Conserved strings in an Ising model with transverse fields on some sites on a star with five arms

Each site has a spin ½ with Pauli matrices X, Y, Z, and a string is a product of these. Find the lowest eigenvalue E₀, and the next, of
  (a) H = 2Z₁Z₂ + 2Z₁Z₃ + 2Z₁Z₄ + 2Z₁Z₅ + 2Z₁Z₆ − 2X₂ − X₄
  (b) H = 2Z₁Z₂ + 2Z₁Z₃ + 2Z₁Z₄ + 2Z₁Z₅ + 2Z₁Z₆ − 3X₂ − 4X₆
  (c) H = Z₁Z₂ + Z₁Z₃ + Z₁Z₄ + Z₁Z₅ + Z₁Z₆ − X₄ − X₆

Lower bounds are rounded down.

(a) A sum Σ aP of mutually anticommuting strings squares to Σ a², so it is at least −√(Σ a²). Splitting the terms into such groups,
  −2X₂ + 2Z₁Z₂ ≥ −√(4 + 4) = −2√2
  −X₄ + 2Z₁Z₄ ≥ −√(1 + 4) = −√5
  2Z₁Z₃ + 2Z₁Z₅ + 2Z₁Z₆ ≥ −6 (term by term)
and E₀ ≥ −6 − 2√2 − √5 ≥ −11.0645.

The independent strings q₁ = Z₁Z₃, q₂ = Z₁Z₅ and q₃ = Z₁Z₆ commute with each other and with every term, so each can be set to ±1. Since Z₁Z₃ = q₁, Z₁Z₅ = q₂, Z₁Z₆ = q₃,
  H = 2q₁ + 2q₂ + 2q₃ + 2Z₁Z₂ − 2X₂ + 2Z₁Z₄ − X₄.
Here Z₁Z₂ and X₂ anticommute, and Z₁Z₄ and X₄ anticommute, while the two groups commute. In a sector both groups and their product are traceless, so each gives a square root with either sign.

Each row is a sector. Its lowest level is the constant, if any, minus the length of each vector of coefficients.
q₁ q₂ q₃ | constant | coefficients of Z₁Z₂, X₂ | coefficients of Z₁Z₄, X₄ | lowest level
+ + + | 6 | (2, −2) | (2, −1) | 6 − 2√2 − √5 ≈ 0.936
+ + − | 2 | (2, −2) | (2, −1) | 2 − 2√2 − √5 ≈ −3.064
+ − + | 2 | (2, −2) | (2, −1) | 2 − 2√2 − √5 ≈ −3.064
+ − − | −2 | (2, −2) | (2, −1) | −2 − 2√2 − √5 ≈ −7.064
− + + | 2 | (2, −2) | (2, −1) | 2 − 2√2 − √5 ≈ −3.064
− + − | −2 | (2, −2) | (2, −1) | −2 − 2√2 − √5 ≈ −7.064
− − + | −2 | (2, −2) | (2, −1) | −2 − 2√2 − √5 ≈ −7.064
− − − | −6 | (2, −2) | (2, −1) | −6 − 2√2 − √5 ≈ −11.064

Each choice of the q's and of the roots' signs holds two states. So E₀ = −6 − 2√2 − √5 ≈ −11.0645, with two states. The next level is −2 − 2√2 − √5, and the gap is 4. The first bound was already exact.

(b) Grouping the terms,
  −3X₂ + 2Z₁Z₂ ≥ −√(9 + 4) = −√13
  −4X₆ + 2Z₁Z₆ ≥ −√(16 + 4) = −2√5
  2Z₁Z₃ + 2Z₁Z₄ + 2Z₁Z₅ ≥ −6 (term by term)
and E₀ ≥ −6 − 2√5 − √13 ≥ −14.0777.

The independent strings q₁ = Z₁Z₃, q₂ = Z₁Z₄ and q₃ = Z₁Z₅ commute with each other and with every term, so each can be set to ±1. Since Z₁Z₃ = q₁, Z₁Z₄ = q₂, Z₁Z₅ = q₃,
  H = 2q₁ + 2q₂ + 2q₃ + 2Z₁Z₂ − 3X₂ + 2Z₁Z₆ − 4X₆.
Here Z₁Z₂ and X₂ anticommute, and Z₁Z₆ and X₆ anticommute, while the two groups commute. In a sector both groups and their product are traceless, so each gives a square root with either sign.

q₁ q₂ q₃ | constant | coefficients of Z₁Z₂, X₂ | coefficients of Z₁Z₆, X₆ | lowest level
+ + + | 6 | (2, −3) | (2, −4) | 6 − 2√5 − √13 ≈ −2.078
+ + − | 2 | (2, −3) | (2, −4) | 2 − 2√5 − √13 ≈ −6.078
+ − + | 2 | (2, −3) | (2, −4) | 2 − 2√5 − √13 ≈ −6.078
+ − − | −2 | (2, −3) | (2, −4) | −2 − 2√5 − √13 ≈ −10.078
− + + | 2 | (2, −3) | (2, −4) | 2 − 2√5 − √13 ≈ −6.078
− + − | −2 | (2, −3) | (2, −4) | −2 − 2√5 − √13 ≈ −10.078
− − + | −2 | (2, −3) | (2, −4) | −2 − 2√5 − √13 ≈ −10.078
− − − | −6 | (2, −3) | (2, −4) | −6 − 2√5 − √13 ≈ −14.078

Each choice of the q's and of the roots' signs holds two states. So E₀ = −6 − 2√5 − √13 ≈ −14.0777, with two states. The next level is −2 − 2√5 − √13, and the gap is 4. The first bound was already exact.

(c) Grouping the terms,
  −X₄ + Z₁Z₄ ≥ −√(1 + 1) = −√2
  −X₆ + Z₁Z₆ ≥ −√(1 + 1) = −√2
  Z₁Z₂ + Z₁Z₃ + Z₁Z₅ ≥ −3 (term by term)
and E₀ ≥ −3 − 2√2 ≥ −5.8285.

The independent strings q₁ = Z₁Z₂, q₂ = Z₁Z₃ and q₃ = Z₁Z₅ commute with each other and with every term, so each can be set to ±1. Since Z₁Z₂ = q₁, Z₁Z₃ = q₂, Z₁Z₅ = q₃,
  H = q₁ + q₂ + q₃ + Z₁Z₄ − X₄ + Z₁Z₆ − X₆.
Here Z₁Z₄ and X₄ anticommute, and Z₁Z₆ and X₆ anticommute, while the two groups commute. In a sector both groups and their product are traceless, so each gives a square root with either sign.

q₁ q₂ q₃ | constant | coefficients of Z₁Z₄, X₄ | coefficients of Z₁Z₆, X₆ | lowest level
+ + + | 3 | (1, −1) | (1, −1) | 3 − 2√2 ≈ 0.172
+ + − | 1 | (1, −1) | (1, −1) | 1 − 2√2 ≈ −1.828
+ − + | 1 | (1, −1) | (1, −1) | 1 − 2√2 ≈ −1.828
+ − − | −1 | (1, −1) | (1, −1) | −1 − 2√2 ≈ −3.828
− + + | 1 | (1, −1) | (1, −1) | 1 − 2√2 ≈ −1.828
− + − | −1 | (1, −1) | (1, −1) | −1 − 2√2 ≈ −3.828
− − + | −1 | (1, −1) | (1, −1) | −1 − 2√2 ≈ −3.828
− − − | −3 | (1, −1) | (1, −1) | −3 − 2√2 ≈ −5.828

Each choice of the q's and of the roots' signs holds two states. So E₀ = −3 − 2√2 ≈ −5.8284, with two states. The next level is −1 − 2√2, and the gap is 2. The first bound was already exact.